Order of two Bloch levels at L in a face-centred cubic lattice with space group Fm3̄

A particle in the infinite continuum has H = −∇² + V, with

V = −1.5 C₁ + 0.4 C₂ + 0.05 C₃
C₁ = cos x cos y cos z
C₂ = cos 2x cos 2y cos 2z
C₃ = cos(4x + 2y) + cos(4x − 2y) + cyclic

Lengths are in units of a/2π and energies of (2πħ/a)²/2m, for a cube of side a. Reciprocal vectors G = (h, j, l) have integer entries that are all even or all odd, and |G|² = h² + j² + l².

At Bloch vector k = (1/2, 1/2, 1/2), sector A is even under (x, y, z) → (−y, −z, −x). Sector B is odd under (−y, −z, −x). Bound their lowest levels, E_A and E_B, and Δ = E_B − E_A. “+ cyclic” adds the two images, under x → y → z → x, of all the terms before it in its sum.

Bounds are rounded outwards (lower ones down, upper ones up), and each term in a sum's upper bound is rounded up. Percentages, and bounds on Δ for this V, come from the printed numbers.

Term by term V ≥ −(1.5×1 + 0.4×1 + 0.05×6) = −2.2, and subdividing the cell proves V ≥ v = −1.07.

Sector A has symmetrized waves of kinetic energy 0.75, 2.75, 4.75, …, of which eleven are needed.

function | kinetic energy t | mean square
f₁ = cos(x/2 + y/2 + z/2) | 0.75 | 1/2
f₂ = cos(3x/2 − y/2 − z/2) + cyclic | 2.75 | 3/2
f₃ = cos(3x/2 + 3y/2 − z/2) + cyclic | 4.75 | 3/2
f₄ = cos(3x/2 + 3y/2 + 3z/2) | 6.75 | 1/2
f₅ = cos(5x/2 − 3y/2 − 3z/2) + cyclic | 10.75 | 3/2
f₆ = cos(7x/2 + 3y/2 − z/2) + cyclic | 14.75 | 3/2
f₇ = cos(5x/2 + 5y/2 − 3z/2) + cyclic | 14.75 | 3/2
f₈ = cos(7x/2 − 5y/2 − z/2) + cyclic | 18.75 | 3/2
f₉ = cos(5x/2 + 5y/2 + 5z/2) | 18.75 | 1/2
f₁₀ = cos(9x/2 − 3y/2 + z/2) + cyclic | 22.75 | 3/2
f₁₁ = cos(9x/2 + 5y/2 + z/2) + cyclic | 26.75 | 3/2

C₁f₁ = (1/8) f₁ + (1/8) f₂ + (1/8) f₃ + (1/8) f₄
C₂f₁ = (1/8) f₄ + (1/8) f₅ + (1/8) f₇ + (1/8) f₉
C₃f₁ = (1/2) f₆ + (1/2) f₈ + (1/2) f₁₀ + (1/2) f₁₁
Vf₁ = −0.1875 f₁ − 0.1875 f₂ − 0.1875 f₃ − 0.1375 f₄ + 0.05 f₅ + 0.025 f₆ + 0.05 f₇ + 0.025 f₈ + 0.05 f₉ + 0.025 f₁₀ + 0.025 f₁₁

So f₁ has energy θ = 0.75 − 0.1875 = 0.5625, and squared couplings (after normalization) w₂ = 0.1875²×3 = 27/256, w₃ = 0.1875²×3 = 27/256, w₄ = 0.1375² = 121/6400, w₅ = 0.05²×3 = 0.0075, w₆ = 0.025²×3 = 0.001875, w₇ = 0.05²×3 = 0.0075, w₈ = 0.025²×3 = 0.001875, w₉ = 0.05² = 0.0025, w₁₀ = 0.025²×3 = 0.001875 and w₁₁ = 0.025²×3 = 0.001875. Orthogonal to f₁, H ≥ t + v ≥ 2.75 − 1.07 = 1.68. By the Schur complement, any E below 1.68 with Σ w/(t + v − E) ≤ θ − E is a lower bound. At E = 0.43 the sum is (27/256)/1.25 + (27/256)/3.25 + (121/6400)/5.25 + 0.0075/9.25 + 0.009375/13.25 + 0.004375/17.25 + 0.001875/21.25 + 0.001875/25.25 ≤ 0.085 + 0.033 + 0.004 + 0.001 + 0.001 + 0.001 + 0.001 + 0.001 = 0.127, and θ − E = 0.1325, so E_A ≥ 0.43. Temple's inequality, with variance Σw = 1631/6400 and the second level at least 1.68, gives 0.5625 − (1631/6400)/1.1175 ≥ 0.33. V averages −0.375 in f₂, so f₁ + u f₂ has energy (0.5625 − 1.125 u + 7.125 u²)/(1 + 3 u²), and u = 0.1 gives E_A ≤ 0.51.

Sector B starts at t = 0.75, 2.75, 4.75, …, of which eleven are needed.

function | t | mean square
g₁ = sin(x/2 + y/2 + z/2) | 0.75 | 1/2
g₂ = sin(3x/2 − y/2 − z/2) + cyclic | 2.75 | 3/2
g₃ = sin(3x/2 + 3y/2 − z/2) + cyclic | 4.75 | 3/2
g₄ = sin(3x/2 + 3y/2 + 3z/2) | 6.75 | 1/2
g₅ = sin(5x/2 − 3y/2 − 3z/2) + cyclic | 10.75 | 3/2
g₆ = sin(7x/2 + 3y/2 − z/2) + cyclic | 14.75 | 3/2
g₇ = sin(5x/2 + 5y/2 − 3z/2) + cyclic | 14.75 | 3/2
g₈ = sin(7x/2 − 5y/2 − z/2) + cyclic | 18.75 | 3/2
g₉ = sin(5x/2 + 5y/2 + 5z/2) | 18.75 | 1/2
g₁₀ = sin(9x/2 − 3y/2 + z/2) + cyclic | 22.75 | 3/2
g₁₁ = sin(9x/2 + 5y/2 + z/2) + cyclic | 26.75 | 3/2

C₁g₁ = −(1/8) g₁ + (1/8) g₂ + (1/8) g₃ + (1/8) g₄
C₂g₁ = −(1/8) g₄ + (1/8) g₅ + (1/8) g₇ + (1/8) g₉
C₃g₁ = −(1/2) g₆ − (1/2) g₈ + (1/2) g₁₀ + (1/2) g₁₁
Vg₁ = 0.1875 g₁ − 0.1875 g₂ − 0.1875 g₃ − 0.2375 g₄ + 0.05 g₅ − 0.025 g₆ + 0.05 g₇ − 0.025 g₈ + 0.05 g₉ + 0.025 g₁₀ + 0.025 g₁₁

Here θ = 0.75 + 0.1875 = 0.9375, and w₂ = 0.1875²×3 = 27/256, w₃ = 0.1875²×3 = 27/256, w₄ = 0.2375² = 361/6400, w₅ = 0.05²×3 = 0.0075, w₆ = 0.025²×3 = 0.001875, w₇ = 0.05²×3 = 0.0075, w₈ = 0.025²×3 = 0.001875, w₉ = 0.05² = 0.0025, w₁₀ = 0.025²×3 = 0.001875 and w₁₁ = 0.025²×3 = 0.001875. E must stay below 2.75 − 1.07 = 1.68. At E = 0.76 the sum is (27/256)/0.92 + (27/256)/2.92 + (361/6400)/4.92 + 0.0075/8.92 + 0.009375/12.92 + 0.004375/16.92 + 0.001875/20.92 + 0.001875/24.92 ≤ 0.115 + 0.037 + 0.012 + 0.001 + 0.001 + 0.001 + 0.001 + 0.001 = 0.169, and θ − E = 0.1775, so E_B ≥ 0.76. Temple's inequality, with variance Σw = 1871/6400, gives 0.9375 − (1871/6400)/0.7425 ≥ 0.54. V averages 0.375 in g₂, so g₁ + u g₂ has energy (0.9375 − 1.125 u + 9.375 u²)/(1 + 3 u²), and u = 0.084 gives E_B ≤ 0.90.

So far 0.25 ≤ Δ ≤ 0.47, which already puts A lower. Now let P project on a sector's n functions of least kinetic energy, listed above or not. Ritz's upper bound ignores the rest. Schur's lower bound keeps the couplings to them, but lowers V to −1.07 among them. Aronszajn's lowers W = V + 1.07 ≥ 0 to WP(PWP)⁻¹PW, and also bounds the second level, which Temple's inequality needs.

sector | n | Ritz (upper) | Schur | Aronszajn | Temple | (upper − best lower)/splitting | time
A | 1 | 0.57 | 0.43 | 0.45 | 0.36 | 31% | 4 ms
A | 3 | 0.4785 | 0.4725 | 0.4727 | 0.4558 | 1.5% | 4 ms
A | 7 | 0.4746 | 0.4732 | 0.4732 | 0.4649 | 0.37% | 5 ms
A | 17 | 0.47352 | 0.47332 | 0.47332 | 0.47123 | 0.052% | 6 ms
A | 40 | 0.4733320 | 0.4733309 | 0.4733309 | 0.4733117 | 0.00029% | 11 ms
B | 1 | 0.94 | 0.77 | 0.78 | 0.61 | 42% | 4 ms
B | 3 | 0.869 | 0.854 | 0.854 | 0.832 | 3.9% | 4 ms
B | 7 | 0.8581 | 0.8566 | 0.8566 | 0.8494 | 0.39% | 4 ms
B | 17 | 0.85692 | 0.85672 | 0.85672 | 0.85506 | 0.052% | 6 ms
B | 40 | 0.85673587 | 0.85673488 | 0.85673489 | 0.85671960 | 0.00026% | 10 ms

Hence 0.38340289 ≤ Δ ≤ 0.38340497, and A is lower. Among all the levels at this k (uncertified), E_A is band 1 and E_B is band 2.

First-order perturbation theory gives Δ = 0.375. Second order gives 0.5625 − (27/256)/2 − (27/256)/4 − (121/6400)/6 − 0.0075/10 − 0.009375/14 − 0.004375/18 − 0.001875/22 − 0.001875/26 ≈ 0.4784 for A, which is provably too high, by about 1.3% of |Δ|. For B it gives 0.9375 − (27/256)/2 − (27/256)/4 − (361/6400)/6 − 0.0075/10 − 0.009375/14 − 0.004375/18 − 0.001875/22 − 0.001875/26 ≈ 0.8472, which is provably too low, by about 2.5% of |Δ|.

By Hellmann–Feynman, ⟨C⟩ is a level's slope in that term's amplitude. The means in the converged states are uncertified, and the last column is proved.

term | mean in f₁ | in state A | in g₁ | in state B | Δ without the term
C₁ | 1/8 | 0.25 | −1/8 | −0.03 | [−0.000001, 0.000001]
C₂ | 0 | 0.004 | 0 | −0.01 | [0.390, 0.391]
C₃ | 0 | −0.02 | 0 | −0.02 | [0.383, 0.384]